Quantum bond vibrations in a C₂₀H₁₄ skeleton with one five-membered ring and three seven-membered rings

In a Su–Schrieffer–Heeger model without Coulomb terms, 20 π electrons in all, each of spin ½, move on 20 carbon atoms, bonded along 1–2–3–4–5–1, 2–10–9–8–7–6–3, 6–15–14–13–12–11–7, 11–20–19–18–17–16–12. The one-electron matrix h has −t on each of the 23 bonds, and each t is the coordinate of its own untruncated oscillator, with the potential (t − 1)²/κ and the quantum ω. In units of an unstrained bond's hopping, κ = 1 and ω = 0.1. Enclose the ground energy E, counted from the free oscillators' zero-point energy.

Bounds are rounded outwards (lower ones down, upper ones up), and both terms of a bond's energy are rounded so as to lower it. The tables' gaps come from the printed numbers.

At t = 1, det(x + h) = x²⁰ − 23x¹⁸ + 221x¹⁶ − 2x¹⁵ − 1157x¹⁴ + 26x¹³ + 3607x¹² − 124x¹¹ − 6867x¹⁰ + 262x⁹ + 7869x⁸ − 212x⁷ − 5148x⁶ − 22x⁵ + 1723x⁴ + 90x³ − 228x² − 24x + 5. The occupied Hückel levels are −2.472, −2.194, −1.767, −1.667, −1.468, −1.321, −1.112, −0.846, −0.539, −0.109, which before rounding give −26.991. A Lewis structure that doubles 1–5, 2–10, 3–4, 6–15, 7–11, 8–9, 12–16, 13–14, 17–18, 19–20, at t = 2, gives E ≤ −10·3 = −30.

At any geometry the electrons' energy is at least −tr|X|, with X = h − μ, and tr|X| ≤ tr(A + XA⁻¹X)/2 for every matrix A > 0. That is quadratic in the t's, so H lies above a set of softened harmonic oscillators. For μ = 0 and a diagonal A, each atom adds −A/2. A bond gains −ct², with c the mean of 1/A on its two atoms, and its ground energy is −c/(1 − κc) + (ω/2)(√(1 − κc) − 1).
A = 2.5, as in McClelland's bound, gives E ≥ −20·1.25 − 23(0.6667 + 0.0113) = −40.594. Better, take A = 2.4 on the 14 atoms with two bonds and 2.8 on the six atoms with three bonds:
ten bonds of type 2–2: c = 5/12, 1 − κc = 7/12, energy −0.7143 − 0.0119
eight bonds of type 2–3: c = 65/168, 1 − κc = 103/168, energy −0.6311 − 0.0109
five bonds of type 3–3: c = 5/14, 1 − κc = 9/14, energy −0.5556 − 0.01
So E ≥ −(14·2.4 + 6·2.8)/2 − 10·0.7262 − 8·0.642 − 5·0.5656 = −40.426.

From above, relaxing the bonds to t = 1 + κp, with p the bond order, moves the levels to −3.82, −3.45, −2.85, −2.72, −2.35, −2.12, −1.83, −1.31, −0.90, −0.29, at an elastic cost of 8.180. From the unrounded levels, that determinant gives E ≤ −35.095, and mixing in states with one phonon and one electron–hole pair gives E ≤ −35.203 (50 ms). The unrounded levels' HOMO–LUMO gap goes from 0.412 to 0.786. The tables give upper minus lower bound relative to the upper bound's gain over Hückel, here 8.212. The choice A = |X|, with μ at the Fermi level, makes the inequality exact at one geometry. At the relaxed one its diagonal is 2.08, 2.39, 2.36, 2.09, 2.16, 2.33, 2.37, 2.03, 2.15, 2.05, 2.34, 2.36, 2.02, 2.13, 2.03, 2.06, 2.12, 2.07, 2.12, 2.03. The first two rows are worked above, and the last bound is a separate certificate with a full matrix A.
A | E ≥ | gap
a number | −40.594 | 66%
by number of bonds | −40.426 | 64%
|X| with every t ≈ 1.59 | no bound: the oscillators are unstable | undefined
|X| at the relaxed geometry | no bound: the oscillators are unstable | undefined
optimized (50 ms) | −35.660 | 5.6%

The optimized A leaves frequencies of 0.20 to 0.80 times ω. Against the determinant it loses 0.565, 10% of that in the potential's minimum and 90% in zero-point energy, while the phonon admixture gains 0.108. Uncertified:
bonds | Hückel p | relaxed t | mean t in the lower bound
1–2 | 0.59 | 1.64 | 1.60
1–5 | 0.66 | 1.63 | 1.65
2–3 | 0.46 | 1.44 | 1.43
2–10 | 0.53 | 1.48 | 1.51
3–4 | 0.61 | 1.60 | 1.62
3–6 | 0.48 | 1.51 | 1.47
4–5 | 0.65 | 1.67 | 1.63
6–7 | 0.48 | 1.46 | 1.46
6–15 | 0.59 | 1.57 | 1.59
7–8 | 0.64 | 1.72 | 1.66
7–11 | 0.42 | 1.34 | 1.39
8–9 | 0.60 | 1.53 | 1.56
9–10 | 0.70 | 1.76 | 1.71
11–12 | 0.50 | 1.47 | 1.47
11–20 | 0.62 | 1.71 | 1.64
12–13 | 0.55 | 1.62 | 1.55
12–16 | 0.53 | 1.47 | 1.51
13–14 | 0.67 | 1.62 | 1.65
14–15 | 0.63 | 1.67 | 1.62
16–17 | 0.70 | 1.77 | 1.71
17–18 | 0.59 | 1.50 | 1.55
18–19 | 0.67 | 1.75 | 1.68
19–20 | 0.62 | 1.53 | 1.59

one change | range of relaxed t | E ≥, relaxed A | E ≥, optimized A | E ≤ | gap
ω = 0.03 | as above | unstable | −35.292 | −35.129 | 2.0%
ω = 0.3 | as above | unstable | −36.587 | −35.379 | 14%
ω = 0.5 | as above | unstable | −37.412 | −35.524 | 22%
ω = 1 | as above | unstable | −39.255 | −35.807 | 39%
κ = 0.1 | 1.04 to 1.07 | −27.870 | −27.868 | −27.814 | 6.6%
κ = 0.2 | 1.08 to 1.14 | −28.746 | −28.741 | −28.635 | 6.4%
κ = 0.3 | 1.12 to 1.22 | −29.619 | −29.609 | −29.456 | 6.2%
κ = 1.2 | 1.39 to 2.01 | unstable | −37.400 | −36.861 | 5.5%
κ = 1.5 | 1.46 to 2.32 | unstable | −40.043 | −39.394 | 5.2%